9 repelling beads joined by 11 springs

Classical beads a to i move in three dimensions. Each of the springs ab, ag, bc, bd, be, cd, ef, eh, ei, fg, hi has the energy r²/2, and each of the 36 pairs of beads adds 1/r, r being their distance. Springs can cross. Enclose the lowest energy E₀.

Bounds are rounded outwards (lower ones down, upper ones up), the best c down, and energies in other dimensions up. Unless stated otherwise, gaps come from the printed bounds.

For any w > 0, 1/r ≥ m(w) − wr²/2 with m = (3/2)w^(1/3), and equality at w = 1/r³. Giving each pair a weight w leaves Σ m(w) plus a quadratic form in the positions, with the matrix Ω = L − L(w), where L is the springs' graph Laplacian and L(w) that of the weights. So Ω ⪰ 0 proves E₀ ≥ Σ m(w).

Equal weights. The degrees are 2, 4, 2, 2, 4, 2, 2, 2, 2, and det(λ − L) = λ(λ − 3)³(λ² − 5λ + 3)(λ³ − 8λ² + 14λ − 5). Its lowest nonzero root, 0.4818, must cover the eigenvalue 9w of L(w), so w = 0.05353 (rounded down) and E₀ ≥ 20.35.

Paths. There are 11, 13, 12 pairs at graph distances D = 1, 2, 3. Try w = c/D³. By Cauchy–Schwarz a pair's r² is at most D times the sum of r² along a shortest path, so it loads each spring there by c/D², shared equally among such paths. The loads, divided by c, are
be: 1 + 6/4 + 8/9 = 3.3889
ab ef: 1 + 4/4 + 4/9 = 2.4444
bc bd eh ei: 1 + 2/4 + 4/9 = 1.9444
ag fg: 1 + 2/4 + 2/9 = 1.7222
cd hi: 1
Loads up to 1 keep Ω ⪰ 0, so c ≈ 0.2951. The unrounded c gives m ≈ 0.9986, 0.4993, 0.3329 and E₀ ≥ 21.47. Testing Ω directly allows c = 0.4587, for 24.87.

Free weights. E is convex in the Gram matrix of the beads, so its minimum in 8 dimensions is easy to find, and its unrounded distances give the best w, here rounded down.
pairs | D | r | w | m | r in 3D
ab ef | 1 | 1.394 | 0.369 | 1.0759 | 1.39
ag fg | 1 | 1.199 | 0.579 | 1.2502 | 1.20
bc bd eh ei | 1 | 1.247 | 0.515 | 1.2023 | 1.25
be | 1 | 1.740 | 0.189 | 0.8608 | 1.74
cd hi | 1 | 0.959 | 1.13 | 1.5624 | 0.96
ac ad fh fi | 2 | 2.292 | 0.083 | 0.6543 | 2.29
ae bf | 2 | 2.276 | 0.0848 | 0.6590 | 2.28
af | 2 | 1.860 | 0.155 | 0.8058 | 1.86
bg eg | 2 | 2.319 | 0.0801 | 0.6466 | 2.32
bh bi ce de | 2 | 2.800 | 0.0455 | 0.5355 | 2.80
ah ai cf df | 3 | 3.460 | 0.0241 | 0.4333 | 3.46
cg dg gh gi | 3 | 3.383 | 0.0258 | 0.4432 | 3.38
ch ci dh di | 3 | 3.674 | 0.0201 | 0.4078 | 3.61–3.74
Ω has the diagonal 0.598, 2.156, 0.136, 0.136, 2.156, 0.598, 0.579, 0.136, 0.136, and exact elimination finds only the positive pivots 0.598, 1.49, 0.02, 0.01, 0.191, 0.08, 0.0007, 0.003. So E₀ ≥ 26.760. Weights of 14 digits (<0.01 s) give 26.77493, and with the best of 150 descents in 3D,
26.77493 ≤ E₀ ≤ 26.77542.

Relative to the upper bound, the gap is 24% with equal weights, 20% with paths, 7.1% with the best c and 0.0018% with free weights. The relaxed optimum spans 4 dimensions (numerically), with Σx² = 16.3, 9.73, 0.460, 0.460 along its principal axes. The trial has Σx² = 16.3, 9.73, 0.920. Of the gap, from unrounded values, under 0.1% is the quadratic form Ω, and the tangents lose over 99.9%, led by the row of ch (99.9%). The best energies found in 1D (34.5060) and in 2D (26.8360) obey the same bound.